Ground-state bootstrap of two coupled Kerr oscillators with three-photon driving

Bosonic modes a and b have, with no cut-off on the number of quanta,
  H = a†²a² + 2a†a + 0.25(a†³ + a³) + 2b†²b² + 2b†b + 0.25(a†b† + ab).
Bound its lowest eigenvalue E₀ on both sides.

Bounds, including derived ones, are rounded outwards (lower ones down, upper ones up). Widths and growth factors come from the printed numbers, and keep two significant digits.

H conserves a†a − b†b modulo 3. Means are taken in a ground state, averaged over all phase rotations that fix H and complex conjugation, so they are real. The equations of motion are
  [a, H] = 2a†a² + 0.75a†² + 2a + 0.25b†
  [b, H] = 4b†b² + 0.25a† + 2b
Stationarity, ⟨[O, H]⟩ = 0, gives
  O = ab: 2⟨a†a²b⟩ + 4⟨b†ab²⟩ + 0.75⟨b†a²⟩ + 0.25⟨a†a⟩ + 4⟨ab⟩ + 0.25⟨b†b⟩ + 0.25 = 0
  O = a³: 6⟨a†a⁴⟩ + 2.25⟨a†²a²⟩ + 12⟨a³⟩ + 0.75⟨b†a²⟩ + 4.5⟨a†a⟩ + 1.5 = 0
No operator lowers the ground energy, so ⟨O†[H, O]⟩ ≥ 0:
  O = a: −2⟨a†²a²⟩ − 0.75⟨a³⟩ − 2⟨a†a⟩ − 0.25⟨ab⟩ ≥ 0
  O = a†: 2⟨a†²a²⟩ + 0.75⟨a³⟩ + 6⟨a†a⟩ + 0.25⟨ab⟩ + 2 ≥ 0
  O = b: −4⟨b†²b²⟩ − 0.25⟨ab⟩ − 2⟨b†b⟩ ≥ 0
  O = b†: 4⟨b†²b²⟩ + 0.25⟨ab⟩ + 10⟨b†b⟩ + 2 ≥ 0
  O = a†a: −2.25⟨a³⟩ − 0.25⟨ab⟩ ≥ 0
  O = a†b: 2⟨a†²b†a²b⟩ − 4⟨a†b†²ab²⟩ + 0.75⟨b†a³b⟩ − 0.25⟨a†a²b⟩ + 4⟨a†b†ab⟩ + 0.25⟨b†ab²⟩ − 4⟨b†²b²⟩ − 0.5⟨ab⟩ ≥ 0

For a short certificate, H equals −0.04809 + 2(b†²)(b²) + Σ v†Gv, where the positive pivots of G's Gaussian elimination show that it is a sum of squares:
  v = (a², b, a†), G = [0.992247, −0.007807, 0.1276; −0.007807, 1.992006, 0.126; 0.1276, 0.126, 0.02459], pivots ≈ 0.99, 2.0, 8.3×10⁻⁵
    v†Gv = 0.992247a†²a² + 0.1276(a†³ + a³) − 0.007807(a†²b + b†a²) + 0.02459a†a + 0.126(a†b† + ab) + 1.992006b†b + 0.02459
  v = (a†², a, b†), G = [0.007753, 0.1224, 0.007807; 0.1224, 1.944398, 0.124; 0.007807, 0.124, 0.007994], pivots ≈ 0.0078, 0.012, 8.6×10⁻⁵
    v†Gv = 0.007753a†²a² + 0.1224(a†³ + a³) + 0.007807(a†²b + b†a²) + 1.97541a†a + 0.124(a†b† + ab) + 0.007994b†b + 0.0235
So E₀ ≥ −0.04809.

By themselves, squares O†O with O above degree 2 add nothing, since their leading terms can't cancel. They count in the rows that impose both ⟨O†O⟩ ≥ 0 and ⟨O†[H, O]⟩ ≥ 0. The table has the least and greatest ⟨H⟩ that the constraints allow, for all O up to a degree, from exactly checked semidefinite duals. The width between them is relative to 0.0476, the best upper bound's gain over the best coherent state, whose energy is about 0.

constraints | free moments | lower | upper | width | seconds
squares only | 13 | −0.04777 | none | — | 0.04
both, degree 2 | 21 | −0.04777 | −0.0337 | 0.30 | 0.08
both, degree 3 | 52 | −0.0475962 | −0.0475904 | 1.2×10⁻⁴ | 0.3
both, degree 4 | 93 | −0.0475945758 | −0.0475945757 | 2.1×10⁻⁹ | 2

A trial state with 30 oscillator states a mode gives E₀ ≤ −0.0475945757. With constraints left out at degree 3, each bound's distance from the opposite end of the best interval, [−0.0475945758, −0.0475945757], grows by the factor in brackets:

restriction | lower | upper
O above degree 2 only annihilates | −0.047655 (×37) | −0.04734 (×61)
O above degree 2 has at most one creation operator | −0.047624 (×18) | −0.04743 (×39)
no O above degree 2 mixes modes | −0.047629 (×21) | −0.0461 (×360)
⟨O†[H, O]⟩ ≥ 0 only to degree 2, stationarity kept | −0.047619 (×15) | −0.04744 (×37)
⟨O†O⟩ only to degree 2 | −0.04776 (×100) | −0.0420 (×1300)

With ⟨H⟩ at most the trial state's energy, the constraints bound other means, beside uncertified values.

mean of | certified at degree 3 | an optimum with squares only
a†a | [0.01217, 0.01218] | 0.012
b†b | [0.004036, 0.004038] | 0.0041
a†²a² | [0.01662, 0.01664] | 0.017
a†b† + ab | [−0.12771, −0.12769] | −0.13
a†b†ab | [0.004115, 0.004118] | 0.0050

The vacuum gives E₀ ≤ 0. On the Fock states |0, 0⟩, |1, 1⟩, |3, 0⟩,
  H = [0, 0.25, 0.25√6; 0.25, 4, 0; 0.25√6, 0, 12],
and the vector (1, −0.06, −0.05) gives E₀ ≤ −0.0465. The covariance of a†a and b†b is positive, in [0.004065, 0.004069].